Proving Temple's hypothesis for ¹Σg⁺, ³Σu⁺ and ¹Σu⁺ in Be₃¹⁰⁺ (line, R = 0.4 bohr)

Two electrons move in the continuum around fixed nuclei: Be(1), Be(2) and Be(3) lie on a line in that order, with spacing R, where R = 0.4. In atomic units Ĥ = h₁ + h₂ + 1/r₁₂, with h = −∇²/2 − 4/r_Be(1) − 4/r_Be(2) − 4/r_Be(3). Energies omit the nuclear repulsion, 2·16/0.4 + 16/0.8 = 100. The point group is D∞h, of whose rotations about the z axis only multiples of 45° are used to sort the states. In each of the sectors ¹Σg⁺ (totally symmetric), ³Σu⁺ (transforming like z) and ¹Σu⁺, the levels are E₀ ≤ E₁ ≤ …, with each multiplet counted once. How much repulsion must a bound on E₁ keep for Temple's inequality to bound E₀?

Bounds are rounded outwards (lower ones and ρ down, upper ones up). Gaps and widths come from the printed numbers, and the gaps are rounded up.

For a normalized ψ of K symmetrized correlated Gaussians, λ = ⟨Ĥ⟩ is an upper bound and r = (Ĥ − λ)ψ is the residual. If λ < ρ ≤ E₁, then (Ĥ − E₀)(Ĥ − ρ) ≥ 0, which gives Temple's E₀ ≥ λ − ‖r‖²/(ρ − λ). Even with half its kinetic energy, h is certified to stay above −38. So with T the electrons' kinetic energy and any s > 0, Ĥ + c ≥ (T + s)/2 for c = 76 + s/2. Dividing the product by Ĥ + c discounts the residual's short wavelengths, and gives the weighted bound E₀ ≥ λ − μ(ρ + c)/(ρ − λ) for a certified μ ≥ 2⟨r|(T + s)⁻¹|r⟩. Both norms are rounded up far enough to cover the rounding of λ.

The states of h below −5.7 are counted by the eigenvalues above 1 of its Birman–Schwinger kernel. Expanding that in 1518 Sturmians, with a bound on the rest, shows that eigenvalue number 15 is at most 0.944, so there are only 14: 4×σg + 2×σu + 2×πu + πg + δg. Gaussian orbitals |i⟩ approximate those, and 3×σg + πg + 2×σu + 2×πu + δg more, marked °, allow for correlation. Bounds on their residuals prove h ≥ Σ eᵢ|i⟩⟨i| − 5.7(1 − P), where P projects on all 27. These are the main ones used below, with their radius about the centre of charge, their mean inverse distance from each kind of centre (which shows where they sit) and their e:

orbital | √⟨r²⟩ | ⟨1/r_Be(1)⟩ | ⟨1/r_Be(2)⟩ | e
1σg | 0.352 | 2.73 | 4.43 | −27.785
1σu | 0.510 | 3.18 | 2.38 | −20.083
2σg | 0.696 | 2.16 | 2.70 | −12.546
3σg | 0.88 | 1.55 | 1.43 | −9.570
2σu | 1.2 | 1.23 | 1.12 | −7.975
4σg | 1.5 | 0.94 | 1.14 | −6.082
5σg° | 1.0 | 2.54 | 1.70 | −4.383
3σu° | 0.92 | 2.29 | 2.19 | −2.584
6σg° | 1.1 | 1.65 | 3.45 | −1.453
7σg° | 0.60 | 2.98 | 3.95 | 9.626

Without repulsion a configuration has its bare energy, the sum of its e. A state with an electron outside P is only known to lie above −27.785 − 5.7 = −33.485, a ceiling on every bound from these orbitals. Bazley's projection restores part of the repulsion: by Cauchy–Schwarz, 1/r₁₂ is at least the operator that is (Q r₁₂ Q)⁻¹ on a set Q of configurations and 0 elsewhere, so that replacement lowers every level. A bound is set either by an eigenvalue of the matrix inside Q or by something left outside. Q starts from the lowest two configurations. Each later step adds the lowest one outside if that holds the bound down, and otherwise the one that gains most at that step. The first few give a certificate: with their bare energies D on a diagonal and a rounded matrix M ≥ Q r₁₂ Q, completing squares in D + M⁻¹ − x leaves as many negative ones as there are eigenvalues below x. That is done with the exact M⁻¹ and shown rounded, without terms under 0.0005, and rounding M and x can leave it a little below the table's row for the same configurations. The conclusions use each table's last row, and not these short certificates. Each table also shows how far below λ the two bounds on E₀ fall with that ρ, rounded up.

¹Σg⁺ has 7·8/2 (σg⊗σg) + 4·5/2 (σu⊗σu) + 4·5/2 (πu⊗πu) + 2·3/2 (πg⊗πg) + 2·3/2 (δg⊗δg) = 54 configurations. With K = 256 (37 s), λ = −52.7428105, ‖r‖² = 1.94, s = 20, c = 86 and μ = 3.70×10⁻⁶.

added to Q | its bare energy | ρ set by | ρ | ρ − λ | Temple gap | weighted gap
nothing |  | 1σg 2σg | −40.34 | 12.4028105 | 0.157 | 0.0000137
(1σg)² | −27.785 − 27.785 = −55.570 | 1σg 2σg | −40.34 | 12.4028105 | 0.157 | 0.0000137
1σg 2σg | −27.785 − 12.546 = −40.331 | (1σu)² | −40.17 | 12.5728105 | 0.155 | 0.0000135
(1σu)² | −20.083 − 20.083 = −40.166 | Q's matrix | −38.95 | 13.7928105 | 0.141 | 0.0000127
(2σg)² | −12.546 − 12.546 = −25.092 | Q's matrix | −38.91 | 13.8328105 | 0.141 | 0.0000126
1σg 4σg | −27.785 − 6.082 = −33.867 | Q's matrix | −38.88 | 13.8628105 | 0.140 | 0.0000126
1σg 6σg° | −27.785 − 1.453 = −29.238 | Q's matrix | −38.83 | 13.9128105 | 0.140 | 0.0000126
all 54 |  | Q's matrix | −38.64 | 14.1028105 | 0.138 | 0.0000125

Dropping the repulsion already gives ρ > λ. For the first three, with x = −38.949:

rows of M | rows of M⁻¹, to four decimals | diagonal of D + M⁻¹ − x
0.453  −0.130  0.109 | 2.3902  0.3793  −0.3068 | −14.2308
−0.130  0.685  −0.166 | 0.3793  1.6173  0.3527 | 0.2353
0.109  −0.166  0.644 | −0.3068  0.3527  1.6956 | 0.4786

The quadratic form is about −14.231(v₁ − 0.027v₂ + 0.022v₃)² + 0.485(v₃ + 0.710v₂)² + 0.0008v₂². Outside Q nothing is below 1σg 3σg at −37.355, so E₁ ≥ −38.949.

³Σu⁺ has 7·4 (σg⊗σu) + 4·2 (πu⊗πg) = 36 configurations. With K = 256 (41 s), λ = −46.1831380, ‖r‖² = 1.65, s = 20, c = 86 and μ = 3.48×10⁻⁶.

added to Q | its bare energy | ρ set by | ρ | ρ − λ | Temple gap | weighted gap
nothing |  | 1σg 2σu | −35.760 | 10.4231380 | 0.159 | 0.0000168
1σg 1σu | −27.785 − 20.083 = −47.868 | 1σg 2σu | −35.760 | 10.4231380 | 0.159 | 0.0000168
1σg 2σu | −27.785 − 7.975 = −35.760 | Q's matrix | −34.880 | 11.3031380 | 0.146 | 0.0000158
1σg 3σu° | −27.785 − 2.584 = −30.369 | Q's matrix | −34.807 | 11.3761380 | 0.146 | 0.0000157
1σu 4σg | −20.083 − 6.082 = −26.165 | Q's matrix | −34.798 | 11.3851380 | 0.145 | 0.0000157
1σu 5σg° | −20.083 − 4.383 = −24.466 | Q's matrix | −34.793 | 11.3901380 | 0.145 | 0.0000157
1σu 7σg° | −20.083 + 9.626 = −10.457 | Q's matrix | −34.788 | 11.3951380 | 0.145 | 0.0000157
all 36 |  | Q's matrix | −34.770 | 11.4131380 | 0.145 | 0.0000157

Dropping the repulsion already gives ρ > λ. For the first three, with x = −34.808:

rows of M | rows of M⁻¹, to four decimals | diagonal of D + M⁻¹ − x
0.676  −0.095  −0.073 | 1.5246  0.1747  0.1925 | −11.5354
−0.095  1.152  −0.293 | 0.1747  0.9721  0.3526 | 0.0201
−0.073  −0.293  0.844 | 0.1925  0.3526  1.3239 | 5.7629

The quadratic form is about −11.535(v₁ − 0.015v₂ − 0.017v₃)² + 5.766(v₃ + 0.062v₂)² + 0.0009v₂². Outside Q nothing is below the ceiling at −33.485, so E₁ ≥ −34.808, against the table's −34.807.

¹Σu⁺ has 7·4 (σg⊗σu) + 4·2 (πu⊗πg) = 36 configurations. With K = 256 (39 s), λ = −45.1012544, ‖r‖² = 1.64, s = 20, c = 86 and μ = 4.32×10⁻⁶.

added to Q | its bare energy | ρ set by | ρ | ρ − λ | Temple gap | weighted gap
nothing |  | 1σg 2σu | −35.76 | 9.3412544 | 0.176 | 0.0000233
1σg 1σu | −27.785 − 20.083 = −47.868 | 1σg 2σu | −35.76 | 9.3412544 | 0.176 | 0.0000233
1σg 2σu | −27.785 − 7.975 = −35.760 | Q's matrix | −34.86 | 10.2412544 | 0.161 | 0.0000216
1σg 3σu° | −27.785 − 2.584 = −30.369 | Q's matrix | −34.76 | 10.3412544 | 0.159 | 0.0000215
1σu 2σg | −20.083 − 12.546 = −32.629 | Q's matrix | −34.75 | 10.3512544 | 0.159 | 0.0000214
1σu 5σg° | −20.083 − 4.383 = −24.466 | Q's matrix | −34.74 | 10.3612544 | 0.159 | 0.0000214
1σu 7σg° | −20.083 + 9.626 = −10.457 | Q's matrix | −34.74 | 10.3612544 | 0.159 | 0.0000214
all 36 |  | Q's matrix | −34.70 | 10.4012544 | 0.158 | 0.0000214

Dropping the repulsion already gives ρ > λ. For the first three, with x = −34.759:

rows of M | rows of M⁻¹, to four decimals | diagonal of D + M⁻¹ − x
0.460  −0.122  −0.102 | 2.3640  0.3634  0.4227 | −10.7450
−0.122  1.145  −0.302 | 0.3634  1.0219  0.4165 | 0.0209
−0.102  −0.302  0.830 | 0.4227  0.4165  1.4083 | 5.7983

The quadratic form is about −10.745(v₁ − 0.034v₂ − 0.039v₃)² + 5.815(v₃ + 0.074v₂)² + 0.0013v₂². Outside Q nothing is below the ceiling at −33.485, so E₁ ≥ −34.759.

Below, E₀ is enclosed by λ and the smallest gap. Separate Ritz calculations bound E₁ from above. The width of E₀'s enclosure is given relative to the ionization energy (the ion's ground energy, from a separate trial function, less this level's upper bound: −27.782 + 52.742 = 24.960 for ¹Σg⁺, −27.782 + 46.183 = 18.401 for ³Σu⁺, −27.782 + 45.101 = 17.319 for ¹Σu⁺).

sector | leading configurations of E₀ → E₁ (uncertified) | E₀ | width | E₁ | E₁ − E₀
¹Σg⁺ | (1σg)² (over 99%) → 1σg 2σg (57%) | [−52.7428230, −52.7428105] | 0.000050% | [−38.64, −38.510] | [14.102, 14.233]
³Σu⁺ | 1σg 1σu (over 99%) → 1σg 2σu (over 99%) | [−46.1831537, −46.1831380] | 0.000085% | [−34.77, −34.737] | [11.413, 11.447]
¹Σu⁺ | 1σg 1σu (over 99%) → 1σg 2σu (99%) | [−45.1012758, −45.1012544] | 0.00012% | [−34.7, −34.622] | [10.401, 10.480]

The second Ritz value of ψ's Gaussians, −38.498 in ¹Σg⁺, −34.648 in ³Σu⁺ and −34.568 in ¹Σu⁺, is above E₁ and would be a false ρ. The lowest triplet is ³Σu⁺, as the same methods give ³Πu ≥ −39.075, ³Σg⁺ ≥ −38.769, ³Πg ≥ −34.716 and at least −33.815 in every other sector.